39 particles with the image-screened repulsion 1/r − 1/√(r² + 1) in a periodic 2D cell

39 identical classical particles lie in a periodic cell of area 39, which is a 60° rhombus. They and their images interact by v(r) = 1/r − 1/√(r² + 1). Enclose e₀, the least value of the energy per particle e.

Bounds, including the one on the difference from the infinite crystal, are rounded outwards (lower ones down, upper ones up). Gaps come from the printed bounds.

The edges are 6.711, 6.711, and the wave exp(2πik·x) with indices (n₁ n₂) has k² = q/33.775, where q = n₁² + n₂² − n₁n₂. Take Ewald's split v = s + w with s = ∫ exp(−τr²) (1 − exp(−τ)) dτ/√(πτ) over τ > π, and let a hat denote the Fourier transform. Then e = b + ½ Σ s(r) + ½ Σ m ŵ(k). The first sum is over a particle's partners and images, averaged over particles, and the second over k ≠ 0, with m = |Σ exp(2πik·x)|²/1521. The constant is b = [ŵ(0) − w(0)]/2 = 1.640419628. Both sums are nonnegative, so e₀ ≥ 1.6404.

A Bravais lattice fits if its reciprocal basis has integer indices with determinant ±39. The best found are:
basis | q | first three r (partners) | ½ Σ s | ½ Σ m ŵ | e, at most
(2 −5) (7 2) | 39, 39 | 1.075 (6), 1.861 (6), 2.149 (6) | 0.0192642405 | 0.0181143510 | 1.677798220
(1 6) (7 3) | 31, 37 | 0.958 (2), 1.047 (2), 1.366 (2) | 0.02538 | 0.02365 | 1.6895
(3 6) (8 3) | 27, 49 | 0.894 (2), 1.204 (4), 1.746 (4) | 0.0315 | 0.0291 | 1.7011
(6 3) (1 7) | 27, 43 | 0.894 (2), 1.128 (2), 1.344 (2) | 0.0321 | 0.0296 | 1.7022
None of 304 numerical descents beats the first.

Following Delsarte and Yudin, move a function g(x) = Σ g_k cos(2πk·x)/39 from the first sum to the second. Both stay nonnegative if g lies below s summed over images and g_k ≥ −ŵ(k), and the bound rises by [g₀ − g(0)]/2. Linear programs find g, and Taylor bounds on boxes prove the inequality. Gaps are relative to the 0.0374 between b and the upper bound. Unused waves have g_k = 0, so their ½ Σ m ŵ is dropped, which is listed for the best trial on the same scale. The relaxed (dual) optimum can give an unused wave an impossible m ≤ −0.002, and the first with k² < 5.5 is named.
q up to | waves | lower bound | gap | dropped | violated | seconds
9 | 36 | 1.6434 | 92% | 48% | m(4 2) = −0.25 | 0.1
21 | 84 | 1.6567 | 56% | 48% | m(5 5) = −0.34 | 0.1
37 | 138 | 1.6593 | 49% | 48% | m(7 7) = −0.068 | 0.1
75 | 270 | 1.677695 | 0.28% | under 0.1% | m(10 7) = −0.098 | 0.6 (second of two passes)
112 | 420 | 1.67779339 | 0.013% | under 0.1% | – | 0.7 (second of two passes)
169 | 612 | 1.677798173 | 0.00013% | under 0.1% | – | 0.3 (second of two passes)
So 1.677798173 ≤ e₀ ≤ 1.677798220. The smallest gaps also reflect the solver's tolerance, which tightens from row to row.

Some waves of the best certificate, with m averaged over those related by symmetry (uncertified; 0 means zero within the solvers' tolerance):
indices | number | q | k | ŵ | ŵ + g_k | m, relaxed | m, trial
(1 1) | 6 | 1 | 0.172 | 1.91 | 1.96 | 0 | 0
(2 1) | 6 | 3 | 0.298 | 1.02 | 1.05 | 0 | 0
(2 2) | 6 | 4 | 0.344 | 0.801 | 0.828 | 0 | 0
(4 3) | 12 | 13 | 0.620 | 0.164 | 0.153 | 0 | 0
(4 4) | 6 | 16 | 0.688 | 0.106 | 0.0898 | 0 | 0
(5 3) | 12 | 19 | 0.750 | 0.0705 | 0.0530 | 0 | 0
(5 4) | 12 | 21 | 0.789 | 0.0541 | 0.0357 | 0 | 0
(5 5) | 6 | 25 | 0.860 | 0.0324 | 0.0152 | 0 | 0
(6 3) | 6 | 27 | 0.894 | 0.0252 | 0.0102 | 0 | 0
(6 4) | 12 | 28 | 0.911 | 0.0223 | 0.00776 | 0 | 0
(6 5) | 12 | 31 | 0.958 | 0.0155 | 0.0026 | 0 | 0
(6 6) | 6 | 36 | 1.032 | 0.00855 | 2.0×10⁻⁶ | 0 | 0
(7 4) | 12 | 37 | 1.047 | 0.00761 | 1.3×10⁻⁶ | 0 | 0
(7 5) | 12 | 39 | 1.075 | 0.00604 | 0 | 0.50 | 0.50
(7 6) | 12 | 43 | 1.128 | 0.00382 | 1.3×10⁻⁶ | 0 | 0
(8 4) | 6 | 48 | 1.192 | 0.00218 | 1.2×10⁻⁵ | 0 | 0
(7 7) | 6 | 49 | 1.204 | 0.00195 | 0.00075 | 0 | 0
(8 5) | 12 | 49 | 1.204 | 0.00195 | 0.00011 | 0 | 0
(8 6) | 12 | 52 | 1.241 | 0.00140 | 0.00080 | 0 | 0
(8 7) | 12 | 57 | 1.299 | 0.000808 | 0.0014 | 0 | 0

The infinite triangular crystal has e = 1.677798220. The trial matches that, and nothing in this cell is more than 4.7×10⁻⁸ lower.